Ising model on the hyperkagome lattice, with J₁, J₂′, J₂″ and h

The infinite hyperkagome lattice has sites (1,−1,−1), (2,0,−1), (−1,1,−1), (1,0,0), (0,1,0), (−1,2,0), (−1,−1,1), (0,0,1), (2,2,1), (0,−1,2), (2,1,2), (1,2,2), repeated with periods (4,0,0), (0,4,0) and (0,0,4), with metric R² = x² + y² + z². Each site has a spin σ = ±1, and H = Σ J σᵢσⱼ − Σ h σᵢ, counting each pair once, with couplings labelled by symmetry class.

class | R² | example | pairs per site
1 | 2 | (1,0,0) to (0,1,0) | 2
2′ | 6 | (1,0,0) to (−1,−1,1) | 1
2″ | 6 | (0,1,0) to (2,2,1) | 1

Bound the ground-state energy per site, E₀, for (J₁, J₂′, J₂″, h) = (4, 1, −1, 17), (−4, 1, −1, 1), (6, 1, −6, 3), (3, −1, −1, 7), (4, −3, −3, 2) and (4, −1, 1, 1).

With spatial averages M = ⟨σ⟩ and C = ⟨σᵢσⱼ⟩, the energy per site is E = 2J₁C₁ + J₂′C₂′ + J₂″C₂″ − hM. An inequality that holds in every state of a small cluster can be averaged over all the cluster's symmetry images. That makes it a linear constraint on these moments in any configuration, periodic or not. Below, a, b, c, … are the values on a cluster's sites, in order, and brackets give the classes of their pairs. Each step adds a constraint that the last optimum violates, and minimizes E again. The steps were picked from a wider search, with the final certificate known.

For (4, 1, −1, 17), E = −17M + 8C₁ + C₂′ − C₂″. Term by term, E ≥ −27 at the moments (M, C₁, C₂′, C₂″) = (1, −1, −1, 1).
On the pair a (1,0,0), b (0,1,0) [in class 1], L₁ = ⟨(1−a)(1−b)⟩ = 1 − 2M + C₁ ≥ 0. It was −2 at the last optimum; now linear programming gives E ≥ −11 at (1, 1, −1, 1).
On (1,0,0), (−1,−1,1) [in class 2′], L₂ = ⟨(1−a)(1−b)⟩ = 1 − 2M + C₂′ ≥ 0. It was −2; now E ≥ −10 at (0, −1, −1, 1).
On the triangle a (1,−1,−1), b (1,0,0), c (0,1,0) [ab, bc in class 1; ac in 2′], ⟨(a+b+c)²⟩ = 3 + 4C₁ + 2C₂′ ≥ 1, as the sum is odd, so L₃ = 1 + 2C₁ + C₂′ ≥ 0. It was −2; now E ≥ −29/3 at (1/3, −1/3, −1/3, 1).
On a (−2,0,−1), b (−1,−2,0), c (1,0,0), d (0,1,0), e (−1,−1,1), f (0,0,1), g (0,−1,2), add these lines, whose means follow the arrows:
  −(b + d) − 2(c + e + f + g) → −10M
  be + cd + cf + df + ef + eg + fg → 7C₁
  bg + ce → 2C₂′
  −ab → −C₂″
  cg − ad → 0, in a further class 2, with R² = 6
Over 2⁷ states the least sum is −6, so L₄ = 6 − 10M + 7C₁ + 2C₂′ − C₂″ ≥ 0. It was −4/3; now E ≥ −19/2 at (1/2, 0, 0, 1).
The certificate is E + 19/2 = (57/8)L₁ + (3/4)L₂ + (1/8)L₄ + (7/8)(1 − C₂″), in which no term is negative. From above, a search of periodic cells suggests σ = −1 only at (0,3,−2), (2,0,−1), (−1,2,0), (0,5,0), (0,0,1), (2,6,1), (1,2,2), (1,−1,3), (−1,1,3), with periods (4,0,4), (0,4,4), (4,4,−4) (36-site cell). Per cell 36 of 72, 18 of 36 and 0 of 36 pairs are antiparallel, which matches the optimum, so E₀ = −19/2.
Relative to the ordering energy (a uniformly random configuration’s energy minus this one’s), 19/2, the gap went 184%, 16%, 5.3%, 1.8%, 0, and dropping one constraint reopens it to 46% (L₁), 16% (L₂) or 1.8% (L₄). For general couplings the multipliers are (7h − 12J₁ − 14J₂′)/8 on L₁, (2J₂′ + h − 4J₁)/4 on L₂, (4J₁ + 2J₂′ − h)/8 on L₄ and (h − 4J₁ − 2J₂′ − 8J₂″)/8 on (1 − C₂″). Varying h alone, the proof holds for 14 ≤ h ≤ 18. Above 18 the structure is beaten by σ = +1 everywhere, with moments (1, 1, 1, 1).

For (−4, 1, −1, 1), E = −M − 8C₁ + C₂′ − C₂″. With L₁ to L₄, E ≥ −10 at (0, 1, −1, 1).
On the sites of L₃, (a−b+c)² ≥ 1 gives L₅ = 1 − 2C₁ + C₂′ ≥ 0. It was −2; now E ≥ −9 at (1, 1, 1, 1).
The certificate is E + 9 = (1/2)L₂ + (1/2)L₅ + 7(1 − C₁) + (1 − C₂″). Take σ = +1 everywhere. Per cell 0 of 24, 0 of 12 and 0 of 12 pairs are antiparallel, which matches the optimum, so E₀ = −9.
Relative to the ordering energy, 9, the gap went 11%, 0, and dropping one constraint reopens it to 11% (L₅). Dropping just L₂ costs nothing. For general couplings the multipliers are h/2 on L₂, (2J₂′ − h)/2 on L₅, h − 2J₁ − 2J₂′ on (1 − C₁) and −J₂″ on (1 − C₂″). Varying h alone, the proof holds for 0 ≤ h ≤ 2.

For (6, 1, −6, 3), E = −3M + 12C₁ + C₂′ − 6C₂″. With L₁ to L₅, E ≥ −17 at (0, −1, 1, 1).
On (1,0,0), (0,1,0), (0,0,1) [all pairs in class 1], (a+b+c)² ≥ 1 gives L₆ = 1 + 3C₁ ≥ 0. It was −2; now E ≥ −164/15 at (1/5, −1/3, −1/3, 1).
On a (1,−1,−1), b (−2,0,−1), c (−1,−2,0), d (1,0,0), e (0,1,0), f (−1,−1,1), g (0,0,1), k (0,−1,2), add:
  −(a + c) − 2(d + e + f + k) − 4g → −14M
  2(cf + de + dg + eg + fg + fk + gk) + ad → 15C₁
  2ck + ae → 3C₂′
  −2bc → −2C₂″
  ag − be → 0, in class 2
  bg − cd → 0, in a further class 3, with R² = 8
Over 2⁸ states the least sum is −10, so L₇ = 10 − 14M + 15C₁ + 3C₂′ − 2C₂″ ≥ 0. It was −4/5; now E ≥ −226/21 at (1/7, −1/3, −1/3, 1).
On a (1,−1,−1), b (2,0,−1), c (3,1,−1), d (1,0,0), e (0,1,0), f (4,1,0), g (3,2,0), k (2,2,1), l (2,1,2), add:
  −(a + b + c + f + g + k) → −6M
  2(cf + cg + fg) + ab + ad + bc + gk → 10C₁
  ae + bg + fk → 3C₂′
  −ek − 2dl → −3C₂″
  bf + ck − (cd + gl) → 0, in class 2
  bk − fl → 0, in class 3
Over 2⁹ states the least sum is −8, so L₈ = 8 − 6M + 10C₁ + 3C₂′ − 3C₂″ ≥ 0. It was −4/21; now E ≥ −193/18 at (1/6, −1/3, −2/9, 1).
The certificate is E + 193/18 = (193/72)L₆ + (1/8)L₇ + (5/24)L₈ + (41/8)(1 − C₂″). Take σ = −1 only at (1,0,−4), (3,2,−4), (4,0,−3), (0,−1,−2), (2,1,−2), (1,−1,−1), (−2,0,−1), (3,1,−1), (1,3,−1), (1,−4,0), (0,−3,0), (4,−3,0), (−1,−2,0), (5,0,0), (−4,1,0), (0,1,0), (−1,6,0), (2,−2,1), (0,0,1), (−2,2,1), (2,2,1), (7,3,1), (0,4,1), (−1,7,1), (3,7,1), (2,−3,2), (0,−1,2), (4,−1,2), (6,1,2), (1,2,2), (1,6,2), (−2,0,3), (2,0,3), (−1,1,3), (−3,3,3), (−1,5,3), (1,7,3), (1,0,4), (0,0,5), (−2,2,5), (−1,3,5), (1,−2,6), (2,1,6), (1,2,6), (−1,1,7), with periods (4,4,4), (4,4,−8), (4,−8,4) (108-site cell). Per cell 144 of 216, 60 of 108 and 0 of 108 pairs are antiparallel, and the moments are (1/6, −1/3, −1/9, 1), so −193/18 ≤ E₀ ≤ −191/18. The gap, (1/8)·(1/3) + (5/24)·(1/3) = 1/9, comes from L₇ = 1/3 and L₈ = 1/3. The search did not close it.
Relative to the ordering energy, 191/18, the gap went 60%, 3.0%, 1.4%, 1.0%, and dropping one constraint widens it to 51% (L₆), 1.9% (L₇) or 1.4% (L₈). The simpler choice of σ = −1 only at (2,1,−2), (0,3,−2), (2,5,−2), (1,−1,−1), (2,4,−1), (1,7,−1), (0,−3,0), (1,0,0), (5,0,0), (−1,2,0), (3,2,0), (5,4,0), (0,5,0), (4,5,0), (−2,−2,1), (2,−2,1), (3,−1,1), (0,0,1), (−1,3,1), (7,3,1), (2,6,1), (2,1,2), (1,2,2), (0,7,2), (1,−1,3), (−5,1,3), (−1,1,3), (2,4,3), (0,0,5), (1,2,6), with periods (4,0,4), (−4,4,4), (4,8,−4) (72-site cell) has moments (1/6, −1/3, 0, 1), so the certificate's nonzero terms are L₇ = 2/3 and L₈ = 2/3, and it lies (1/8)·(2/3) + (5/24)·(2/3) = 2/9 above the lower bound.

For (3, −1, −1, 7), E = −7M + 6C₁ − C₂′ − C₂″. With L₁ to L₈, E ≥ −19/3 at (1/3, −1/3, 1, 1).
On a (−2,0,−1), b (−1,1,−1), c (−3,0,0), d (1,0,0), e (0,1,0), f (−1,2,0), g (−1,−1,1), k (0,0,1), add:
  −(d + e + f + k) → −4M
  ac + bf + de + dk + ef + ek → 6C₁
  −(af + bk + dg) → −3C₂′
  −cg → −C₂″
Over 2⁸ states the least sum is −6, so L₉ = 6 − 4M + 6C₁ − 3C₂′ − C₂″ ≥ 0. It was −4/3; now E ≥ −53/9 at (1/3, −1/3, 5/9, 1).
The certificate is E + 53/9 = (17/6)L₁ + (7/18)L₆ + (1/3)L₉ + (2/3)(1 − C₂″). Take σ = −1 only at (0,1,−4), (2,2,−3), (0,3,−2), (2,0,−1), (3,2,0), (0,0,1), (1,2,2), (3,1,3), (1,0,4), (3,3,5), (2,1,6), (1,3,7), with periods (4,0,0), (0,4,0), (0,0,12) (36-site cell). Per cell 48 of 72, 8 of 36 and 0 of 36 pairs are antiparallel, which matches the optimum, so E₀ = −53/9.
Relative to the ordering energy, 53/9, the gap went 7.5%, 0, and dropping one constraint reopens it to 13% (L₁) or 7.5% (L₉). Dropping just L₆ costs nothing. As M = 1/3 − (1/2)L₁ + (1/6)L₆, any configuration within ε of E₀ has 1/3 − (3/17)ε ≤ M ≤ 1/3 + (3/7)ε.

For (4, −3, −3, 2), E = −2M + 8C₁ − 3C₂′ − 3C₂″. With L₁ to L₉, E ≥ −26/3 at (0, −1/3, 1, 1).
The certificate is E + 26/3 = (5/3)L₆ + (1/2)L₉ + (3/2)(1 − C₂′) + (5/2)(1 − C₂″). Take σ = −1 only where x + 2y ≡ 0, 1 mod 4 (12-site cell). Per cell 16 of 24, 0 of 12 and 0 of 12 pairs are antiparallel, which matches the optimum, so E₀ = −26/3.
Relative to the ordering energy, 26/3, dropping one constraint reopens the gap to 38% (L₆) or 7.7% (L₉). For general couplings the multipliers are (4J₁ − 3h)/6 on L₆, h/4 on L₉, (−4J₂′ − 3h)/4 on (1 − C₂′) and (−4J₂″ − h)/4 on (1 − C₂″). Varying J₂′ alone, the proof holds for J₂′ ≤ −3/2.

For (4, −1, 1, 1), E = −M + 8C₁ − C₂′ + C₂″. With L₁ to L₉, E ≥ −5 at (1/3, −1/3, 1, −1).
On (1,0,0), (3,−1,1), (2,1,2) [all pairs in class 2″], (a+b+c)² ≥ 1 gives L₁₀ = 1 + 3C₂″ ≥ 0. It was −2; now E ≥ −13/3 at (1/3, −1/3, 1, −1/3).
On a (2,1,−2), b (2,0,−1), c (3,1,−1), d (1,0,0), e (0,1,0), f (4,1,0), g (3,2,0), k (0,0,1), l (2,2,1), m (3,3,1), o (2,1,2), add:
  k − (b + c + d + e + f) − 2l − 3(g + m) → −12M
  4gm + 3lm + 2(ab + gl) + ac + bc + bd + cf + cg + de + fg → 18C₁
  −(ad + fl) − 3mo − 4bg → −9C₂′
  do + el → 2C₂″
  be − ag → 0, in class 2
  dl − ko → 0, in a further class 2‴, with R² = 6
  bl − ae → 0, in class 3
  cm − bk → 0, in a further class 3′, with R² = 8
  eo − kl → 0, in a further class 3″, with R² = 8
Over 2¹¹ states the least sum is −17, so L₁₁ = 17 − 12M + 18C₁ − 9C₂′ + 2C₂″ ≥ 0. It was −8/3; now E ≥ −37/9 at (1/9, −1/3, 1, −1/3).
On a cluster of 13 sites, optimized weights (not listed), checked on all 2¹³ states, give L₁₂ = 30 − 16M + 31C₁ − 17C₂′ + 4C₂″ ≥ 0. It was −4/9; now E ≥ −184/45 at (8/45, −1/3, 41/45, −1/3).
The certificate is E + 184/45 = (41/20)L₆ + (23/90)L₁₀ + (1/60)L₁₁ + (1/20)L₁₂. Take σ = −1 only at (2,0,−1), (3,1,−1), (3,2,0), (2,−2,1), (0,0,1), (3,3,1), (1,−2,2), (2,1,2), (0,3,2), (1,−1,3), (1,0,4), (0,1,4), with periods (4,0,0), (0,4,4), (0,4,−4) (24-site cell). Per cell 32 of 48, 0 of 24 and 16 of 24 pairs are antiparallel, and the moments are (0, −1/3, 1, −1/3), so −184/45 ≤ E₀ ≤ −4. The gap, (1/60)·(4/3) + (1/20)·(4/3) = 4/45, comes from L₁₁ = 4/3 and L₁₂ = 4/3. The search did not close it.
Relative to the ordering energy, 4, the gap went 25%, 8.3%, 2.8%, 2.2%, and dropping one constraint widens it to 96% (L₆), 15% (L₁₀), 2.5% (L₁₁) or 2.8% (L₁₂). The simpler choice of σ = −1 only where x + 2y ≡ 0, 3 mod 4 (12-site cell) has moments (1/3, −1/3, −1/3, −1/3), so the certificate's nonzero terms are L₁₁ = 28/3 and L₁₂ = 56/3, and it lies (1/60)·(28/3) + (1/20)·(56/3) = 49/45 above the lower bound.

The searches whose results were kept took 2 s.